Power iteration with two-sided bounds for the quantum Fredrickson–Andersen model on an open chain of three sites

The bonds ⟨ij⟩ are 1–2, 2–3. Each site is 0 or 1 (excited, at energy δ), and at least one is excited. A site flips with amplitude −g times its number of excited neighbours. Enclose the lowest eigenvalue E₀ for
  (a) g = 1 on site 2 and 2 elsewhere; δ = 1 on site 2 and 2 elsewhere
  (b) g = 3; δ = 2

Bounds are rounded outwards (lower ones down, upper ones up). Percentages come from the rounded numbers as printed.

(a) No off-diagonal element is positive, so by Perron–Frobenius some ground state is nonnegative and has every symmetry. Up to the site permutation (1 3), the amplitudes (with their weights) are ψ₁ on 100 (2), ψ₂ on 010 (1), ψ₃ on 110 (2), ψ₄ on 101 (1), ψ₅ on 111 (1). The weight w counts the configurations that share an amplitude. H is symmetric for the squared norm Σ wψ², and ⟨H⟩ = Σ wψ(Hψ)/Σ wψ². On the amplitudes, H acts as
  (Hψ)₁ = 2ψ₁ − ψ₃
  (Hψ)₂ = ψ₂ − 4ψ₃
  (Hψ)₃ = −ψ₁ − 2ψ₂ + 3ψ₃ − 2ψ₅
  (Hψ)₄ = 4ψ₄ − 2ψ₅
  (Hψ)₅ = −4ψ₃ − 2ψ₄ + 5ψ₅

For any positive ψ, E₀ lies between the least and the greatest ratio Hψ/ψ (Collatz–Wielandt), taken entry by entry. A well-chosen constant minus H amplifies the ground state. Apply 4 − H repeatedly, removing common factors. Each row gives valid bounds, rounded outwards, with the first entry that sets each, and the best are kept:
ψ | Hψ | least ratio | greatest ratio
(1, 1, 1, 1, 1) | (1, −3, −2, 2, −1) | −3.0000 (ψ₂) | 2.0000 (ψ₄)
(3, 7, 6, 2, 5) | (0, −17, −9, −2, −3) | −2.4286 (ψ₂) | 0.0000 (ψ₁)
(12, 45, 33, 10, 23) | (−9, −87, −49, −6, −37) | −1.9334 (ψ₂) | −0.6000 (ψ₄)
(57, 267, 181, 46, 129) | (−67, −457, −306, −74, −171) | −1.7117 (ψ₂) | −1.1754 (ψ₁)
The last ψ has ⟨H⟩ = −265892/162066 ≤ −1.6406.

Hence −1.7117 ≤ E₀ ≤ −1.6406, a gap of 2.7% of the trial energy's depth below the best unsymmetrized configuration (at 1). Numerically (uncertified) E₀ ≈ −1.6456, so the lower bound has 93% of the slack.

(b) Now
  (Hψ)₁ = 2ψ₁ − 3ψ₃
  (Hψ)₂ = 2ψ₂ − 6ψ₃
  (Hψ)₃ = −3ψ₁ − 3ψ₂ + 4ψ₃ − 3ψ₅
  (Hψ)₄ = 4ψ₄ − 6ψ₅
  (Hψ)₅ = −6ψ₃ − 6ψ₄ + 6ψ₅

Apply 9 − H repeatedly:
ψ | Hψ | least ratio | greatest ratio
(1, 1, 1, 1, 1) | (−1, −4, −5, −2, −6) | −6.0000 (ψ₅) | −1.0000 (ψ₁)
(10, 13, 14, 11, 15) | (−22, −58, −58, −46, −60) | −4.4616 (ψ₂) | −2.2000 (ψ₁)
(112, 175, 184, 145, 195) | (−328, −754, −710, −590, −804) | −4.3086 (ψ₂) | −2.9285 (ψ₁)
The last ψ has ⟨H⟩ = (−73472 − 131950 − 261280 − 85550 − 156780)/(25088 + 30625 + 67712 + 21025 + 38025) ≤ −3.8856.

Hence −4.3086 ≤ E₀ ≤ −3.8856, a gap of 7.2% of the trial energy's depth below the best unsymmetrized configuration (at 2). Numerically E₀ ≈ −3.9163, so the lower bound has 93% of the slack.